Necessary and sufficient conditions for the finite-range well 1 + r² to bind

In the continuum in three dimensions, H = −∇² − g v(r) (ħ = 1, mass ½), with v(r) = 1 + r² for r < 1 and v = 0 beyond. For angular momenta ℓ = 0, 1, 3, 5, 6, 7 and 15, bound the coupling at which the first bound state appears.

Bounds and their coefficients are rounded outwards (lower bounds down, sufficient couplings up). The table of lower bounds and the errors come from the printed numbers.

With t = ln r and λ = ℓ + ½, a sector binds exactly when some w(t), which stands for √r times the radial function, has ∫(w′² + λ²w²) dt < g∫q w² dt, where q = r²v. Hölder's inequality and the sharp Sobolev inequality on the line then require g^p I(p) ≥ C(2λ)^(2p−1), with I(p) = ∫q^p dt and C = p^p Γ(p)²/((p − 1)^(p−1) Γ(2p)) (Glaser–Martin–Grosse–Thirring). p = 1 is Bargmann's condition.

I(1) = ∫₀¹ [r + r³] dr = 1/2 + 1/4 = 3/4 = 0.75, so g ≥ 8λ/3
I(5/4) ≈ 0.698353, so g ≥ 3.4363λ^(6/5)
I(3/2) ≈ 0.681484, so g ≥ 3.2976λ^(4/3)
I(2) = ∫₀¹ [r³ + 2r⁵ + r⁷] dr = 1/4 + 1/3 + 1/8 = 17/24 ≈ 0.708333, so g ≥ 2.7439λ^(3/2)
I(3) = ∫₀¹ [r⁵ + 3r⁷ + 3r⁹ + r¹¹] dr = 1/6 + 3/8 + 3/10 + 1/12 = 37/40 = 0.925, so g ≥ 1.9818λ^(5/3)
I(4) = ∫₀¹ [r⁷ + 4r⁹ + 6r¹¹ + 4r¹³ + r¹⁵] dr = 1/8 + 2/5 + 1/2 + 2/7 + 1/16 = 769/560 ≈ 1.37321, so g ≥ 1.5850λ^(7/4)
I(6) = ∫₀¹ [r¹¹ + 6r¹³ + 15r¹⁵ + 20r¹⁷ + 15r¹⁹ + 6r²¹ + r²³] dr = 1/12 + 3/7 + 15/16 + 10/9 + 3/4 + 3/11 + 1/24 = 40193/11088 ≈ 3.62491, so g ≥ 1.2037λ^(11/6)
p → ∞ is Hardy's bound. q peaks at r = 1, and q ≤ 2 gives g ≥ λ²/2.

The resulting lower bounds on g are:
ℓ | p = 1 | 5/4 | 3/2 | 2 | 3 | 4 | 6 | ∞
0 | 1.33 | 1.49 | 1.30 | 0.970 | 0.624 | 0.471 | 0.337 | 0.125
1 | 4.00 | 5.58 | 5.66 | 5.04 | 3.89 | 3.22 | 2.53 | 1.12
3 | 9.33 | 15.4 | 17.5 | 17.9 | 15.9 | 14.1 | 11.9 | 6.12
5 | 14.6 | 26.5 | 32.0 | 35.3 | 33.9 | 31.3 | 27.4 | 15.1
6 | 17.3 | 32.4 | 40.0 | 45.4 | 44.8 | 41.9 | 37.2 | 21.1
7 | 20.0 | 38.5 | 48.4 | 56.3 | 56.9 | 53.8 | 48.3 | 28.1
15 | 41.3 | 92.1 | 127 | 167 | 190 | 191 | 183 | 120

Martin's s-wave condition is g² ∫v dr ∫r²v dr ≥ 1. Here ∫v dr = 1 + 1/3 = 4/3 ≈ 1.33333 and ∫r²v dr = 1/3 + 1/5 = 8/15 ≈ 0.533333, so g ≥ 1.18.

Any trial w gives a sufficient coupling, the left side's integral over the right's. Calogero's has a kink at r = R, and the Sobolev optimizers are smooth.
ℓ = 0: √min(r/R, R/r) with R = 0.8 gives 1/0.58539, or 1.71. √sech(ln(r/0.71)) gives (3π/8)/0.700848, or 1.681.
ℓ = 1: min(r/R, R/r)^(3/2) with R = 0.84 gives 3/0.41997, or 7.15. √sech(3 ln(r/0.78)) gives (9π/8)/0.565227, or 6.253.
ℓ = 3: min(r/R, R/r)^(7/2) with R = 0.87 gives 7/0.27732, or 25.3. sech(7 ln(r/0.82)/2) gives (28/3)/0.459446, or 20.32.
ℓ = 5: min(r/R, R/r)^(11/2) with R = 0.9 gives 11/0.21008, or 52.4. sech(11 ln(r/0.86)/2) gives (44/3)/0.366547, or 40.02.
ℓ = 6: min(r/R, R/r)^(13/2) with R = 0.91 gives 13/0.18774, or 69.3. sech(13 ln(r/0.87)/2) gives (52/3)/0.333202, or 52.1.
ℓ = 7: min(r/R, R/r)^(15/2) with R = 0.91 gives 15/0.17006, or 88.3. sech²(15 ln(r/0.86)/4) gives 24/0.366796, or 65.5.
ℓ = 15: min(r/R, R/r)^(31/2) with R = 0.95 gives 31/0.097324, or 319. sech²(31 ln(r/0.91)/4) gives (248/5)/0.230991, or 214.8.

A validated node count gives the true thresholds, and relative errors are measured from the middle of its interval. The table has them for the better upper bound and for the best finite p above. Its last columns share out the latter's loss, unless that is negligible, between the two inequalities, in the true state (uncertified).
ℓ | between | upper bound's error | p | its error | Hölder's share | Sobolev's
0 | 1.6008 and 1.6009 | 5.0% | 5/4 | 6.9% | 89% | 11%
1 | 6.1790 and 6.1791 | 1.2% | 3/2 | 8.4% | 89% | 11%
3 | 19.966 and 19.967 | 1.8% | 2 | 10% | 88% | 12%
5 | 39.285 and 39.286 | 1.9% | 2 | 10% | 86% | 14%
6 | 50.89 and 50.90 | 2.4% | 2 | 11% | 84% | 16%
7 | 63.77 and 63.78 | 2.7% | 3 | 11% | 85% | 15%
15 | 210.39 and 210.40 | 2.1% | 4 | 9.2% | 84% | 16%